Weighted Anderson clusters for the spin-½ Heisenberg J₁–J₄ chain

Each site n ∈ ℤ has a spin Sₙ of length ½ (ħ = 1), and

H = Σₙ [Sₙ·Sₙ₊₁ + Sₙ·Sₙ₊₄].

Bound the ground-state energy per site, e, by sharing each coupling among its copies in a finite cluster, equally and then optimally.

Gaps come from the printed, rounded bounds.

If the translates of K add up to H, then e is at least K's lowest level. All bounds are verified and rounded outwards. On S₁…S₅, equal shares give

K = (1/4) (S₁·S₂ + S₂·S₃ + S₃·S₄ + S₄·S₅) + S₁·S₅.

The sectors of K begin at −(3 + √26)/8 ≈ −1.0124 for total spin ½ (5 multiplets), −0.643 for 3/2 (4) and 0.5 for 5/2 (1). So e ≥ −1.013.

The lowest multiplet has ⟨S₁·S₂⟩ = −0.05, ⟨S₂·S₃⟩ = −0.50, ⟨S₃·S₄⟩ = −0.50 and ⟨S₄·S₅⟩ = −0.05. To first order, moving part of a positive coupling to a copy with a higher mean raises the level. Optimizing and rounding gives

K = 0.38 S₁·S₂ + 0.12 S₂·S₃ + 0.12 S₃·S₄ + 0.38 S₄·S₅ + S₁·S₅.

The sectors of K begin at −0.9014 for total spin ½, −0.727 for 3/2 and 0.5 for 5/2. So e ≥ −0.902. This cluster's −0.898 in the table below uses the shares before rounding.

Matrix-product states of bond dimension χ give e ≤ −0.426 (χ = 2), −0.496 (χ = 4), −0.561 (χ = 8), −0.604 (χ = 16), −0.612 (χ = 32) and −0.615 (χ = 48). The table has each cluster's lower bound with equal shares, that level's total spin, and the bound with optimized shares. A gap is the distance to −0.615 as a fraction of |e| ≈ 0.615.

cluster | states | equal shares | total spin | gap | optimized | gap | time
S₁…S₅ | 32 | −1.013 | ½ | 65% | −0.898 | 46% | 0.02 s
S₁…S₆ | 64 | −0.952 | 0 | 55% | −0.856 | 39% | 0.02 s
S₁…S₇ | 128 | −0.854 | ½ | 39% | −0.853 | 39% | 0.04 s
S₁…S₈ | 256 | −0.862 | 0 | 40% | −0.853 | 39% | 0.2 s
S₁…S₉ | 512 | −0.774 | ½ | 26% | −0.708 | 15% | 0.2 s
S₁…S₁₀ | 1024 | −0.765 | 0 | 24% | −0.697 | 13% | 0.6 s
S₁…S₁₁ | 2048 | −0.724 | ½ | 18% | −0.681 | 11% | 0.9 s
S₁…S₁₂ | 4096 | −0.717 | 0 | 17% | −0.671 | 9.1% | 1 s
S₁…S₁₃ | 8192 | −0.688 | ½ | 12% | −0.663 | 7.8% | 2 s
S₁…S₁₄ | 16384 | −0.699 | 0 | 14% | −0.658 | 7.0% | 6 s

So −0.658 ≤ e ≤ −0.615. The lower bound comes from the row S₁…S₁₄, by a separate certificate that is not printed. Optimized, S₁…S₁₁ already beats the −0.688 of 13 spins with equal shares. On S₁…S₁₁ optimizing gains 0.043. With the rest kept equal, reweighting Sₙ·Sₙ₊₁ alone recovers 79% of the unrounded gain; Sₙ·Sₙ₊₄ alone, 50% (separate gains need not add up).

On S₁…S₁₄, the rounded shares below, listed from left to right, prove e ≥ −0.660. This cluster's −0.658 in the table above uses the shares before rounding. At the optimum, some state of the lowest level gives all copies of a term one mean. The means are uncertified.

term | copies' means at equal shares | new shares | common mean at the optimum | trial state
Sₙ·Sₙ₊₁ | −0.40, −0.17, −0.46, −0.09, −0.30, −0.18, −0.26, −0.18, −0.30, −0.09, −0.46, −0.17, −0.40 | 0.01, 0.03, 0.02, 0.08, 0.14, 0.14, 0.16, 0.14, 0.14, 0.08, 0.02, 0.03, 0.01 | −0.256 | −0.270
Sₙ·Sₙ₊₄ | −0.51, −0.49, −0.42, −0.43, −0.30, −0.30, −0.43, −0.42, −0.49, −0.51 | 0.08, 0.09, 0.08, 0.08, 0.17, 0.17, 0.08, 0.08, 0.09, 0.08 | −0.402 | −0.346

Periodic rings have the uncertified energies per site −0.6020 for 14 sites (above [−0.658, −0.615]), −0.6012 for 15 (above) and −0.6508 for 16 (inside).

With coupling J on Sₙ·Sₙ₊₄, the cluster S₁…S₅ has these rounded best shares. The upper bounds use χ ≤ 16.

J | equal-share bound | shares of Sₙ·Sₙ₊₁ | e ≥ | e ≤
0.25 | −0.468 | 0.25, 0.25, 0.25, 0.25 | −0.468 | −0.427
0.5 | −0.646 | 0.32, 0.18, 0.18, 0.32 | −0.591 | −0.461
1.5 | −1.384 | 0.4, 0.1, 0.1, 0.4 | −1.250 | −0.775
2 | −1.757 | 0.45, 0.05, 0.05, 0.45 | −1.593 | −0.956